Bound states of a network with four attractive vertices and four leads

The wires are AC, BD, CD, DE, EF of length 1; AB of length 2. Half-infinite leads start at A, B, C and D. A continuous ψ has the energy ∫ψ′² + Σαψ(vertex)², with α = −1 at A, B, C and E; α = 0 at D and F. Count the levels λ = −κ² below the continuum, and bound them.

Bounds on λ and κ are rounded outwards (lower ones down, upper ones up), and for the supersolution κ coth κℓ is rounded down and κ/sinh κℓ up. Percentages and factors come from the printed bounds, and are rounded up.

For given vertex values, named after the vertices, the least energy is approached with ψ linear on the wires and nearly constant on the leads:

A²/2 + B²/2 + C² + 3D² + E² + F² − AB − 2AC − 2BD − 2CD − 2DE − 2EF
= (F − E)² + (1/2)(A − B − 2C)² − (C + B + D)² + B² + 4(D − E/4)² − (1/4)E².

With two negative squares, there are exactly two negative levels.

Cutting every wire at its midpoint lowers all levels, and forcing ψ = 0 at a vertex's neighbours raises the lowest. Either way, each attractive vertex is left at the centre of a star, whose κ solves one equation.

vertex | cut star | pinned star
A, B | κ[1 + tanh(κ/2) + tanh(κ)] = 1, κ ≤ 0.562 | unbound: Σ1/ℓ = 3/2 ≥ 1
C | κ[1 + 2 tanh(κ/2)] = 1, κ ≤ 0.624 | unbound: Σ1/ℓ = 2 ≥ 1
E | κ[2 tanh(κ/2)] = 1, κ ≤ 1.044 | unbound: Σ1/ℓ = 2 ≥ 1

So λ₁ ≥ −1.09. No pinned star binds, though the network does.

For given vertex values, the least energy plus κ²∫ψ² is a quadratic form. Its matrix Q has the diagonal α + κ×(leads) + Σκ coth κℓ and the off-diagonals −κ/sinh κℓ. At κ = 0.6, (κ coth κℓ, κ/sinh κℓ) is (1.117, 0.943) for ℓ = 1; (0.719, 0.398) for ℓ = 2. Rounded down and applied to (20, 20, 22, 22, 50, 43), Q gives

A: 1.436×20 − 0.398×20 − 0.943×22 = 0.014
B: 1.436×20 − 0.398×20 − 0.943×22 = 0.014
C: 1.834×22 − 0.943×(20 + 22) = 0.742
D: 3.951×22 − 0.943×(20 + 22 + 50) = 0.166
E: 1.234×50 − 0.943×(22 + 43) = 0.405
F: 1.117×43 − 0.943×50 = 0.881

Such a positive vector with no negative row (a supersolution) makes Q positive semidefinite, so λ₁ ≥ −0.36. In general Q has one negative pivot for each level below −κ². Take the pivots from A to F.

At κ = 0.59 they are 1.42, 1.30, 1.13, 2.10, 0.803, 0.0031, and at 0.589 the negative one is F's −0.0015, so −0.3481 ≤ λ₁ ≤ −0.3469.
At κ = 0.265 they are 0.834, 0.561, −0.429, 10.8, 0.956, 0.0013, and at 0.264 the negative ones are C's −0.44 and F's −0.00065, so −0.07023 ≤ λ₂ ≤ −0.06969.

Against those upper bounds, κ² of the deepest cut stars overstates the binding energies by at most a factor of 3.2 and a factor of 5.6, and the supersolution, with κ set just above the numerical ground state's, overstates the first by at most 3.8%.

With R the inverse of the zero-energy form's matrix, changing one α by −1/Rᵥᵥ makes that form singular, and a level passes through zero.

vertex | α | Rᵥᵥ | the count becomes
A | −1 | −1 | 1 for α ≥ 0
B | −1 | 1 | 3 for α < −2
C | −1 | 0 | 2 for every α
D | 0 | 0 | 2 for every α
E | −1 | −4 | 1 for α ≥ −3/4
F | 0 | −3 | 1 for α ≥ 1/3